19 electrons in a three-dimensional parabolic dot

N = 19 electrons have H = Σ½(pᵢ² + rᵢ²) + ΣV(rᵢⱼ) on ℝ³, in oscillator units, with V = 4/r for each of 171 pair distances r. This is Hooke's atom with ω = 1/16 in atomic units. E is the ground-state energy.

Bounds are rounded outwards (lower ones down, upper ones up). Gaps come from the printed numbers.

Filling shells gives 2 × 1.5 + 6 × 2.5 + 11 × 3.5 = 56.5 for V = 0, of which 55 is internal. Keeping fractions x of the internal kinetic energy and y of the trap leaves 55√(xy).

Tangent: convexity in r² gives 1/r ≥ 3/(2 × 4.4) − r²/(2 × 4.4³). Over 171 pairs that uses 19 × 4/4.4³ = 0.89219 of the trap, so E ≥ 1.5 + 55√0.10781 + 1026/4.4, at least 252.74.

Pairs: give them 0.8 of the kinetic energy and 0.98 of the trap, as 1.6p²/19 + 0.98r²/38 + 4/r each. Its levels are certified to be at least 1.4886 if even and 1.4980 if odd, and the Young diagram [2⁹,1] allows the most even pairs, (171 − 72)/2 = 49.5. So E ≥ 1.5 + 55√(0.2 × 0.02) + 49.5 × 1.4886 + 121.5 × 1.4980 ≥ 260.67. Giving them everything, as Hall and Post do, yields 260.96, which is better.

Onsager: centre a countercharge 19 on the centre of mass, ρ = 0, filling a ball of radius 4.35. Its potential is at least 28.5(1 − ρ²/56.7675)/4.35, and its self-energy is 216.6/4.35. Spreading each electron in a ball of radius 4.35/∛19 costs at most 0.9∛19/4.35. As field energy is positive, ΣV + 0.92331 × ½Σρᵢ² ≥ 4 × (74.690 − 10.490) up to rounding, so E ≥ 1.5 + 55√0.07669 + 256.800, at least 273.53.

From above, average the C(12, 11) determinants of least quanta at internal frequency Ω. By relative quanta q, with 1/r in units of √(Ω/2π):
q | pairs | ⟨1/r⟩ | product
0 | 341/16 | 2 | 42.625
1 | 657/8 | 4/3 | 109.500
2 | 47/2 | 7/6 | 27.417
3 | 315/8 | 1 | 39.375
4 | 75/16 | 11/12 | 4.297
The sum is 223.214, so the energy is 1.5 + 27.5(Ω + 1/Ω) + 356.198√Ω, and Ω = 0.27 gives E ≤ 295.87.

Relative to the shift 295.87 − 56.5, the gaps are 18% for the tangent, 15% for pairs and 9.3% for Onsager, so 273.53 ≤ E ≤ 295.87.

For other N:
N | free | tangent point | tangent bound | radius | Onsager | Ω | upper
9 | 21.5 | 3.5 | 71.22 | 3.5 | 73.56 | 0.35 | 82.61
18 | 53 | 4.3 | 230.81 | 4.3 | 249.08 | 0.28 | 270.08
20 | 60 | 4.45 | 275.43 | 4.45 | 298.93 | 0.27 | 322.57
38 | 141 | 5.45 | 809.90 | 5.45 | 905.40 | 0.22 | 955.88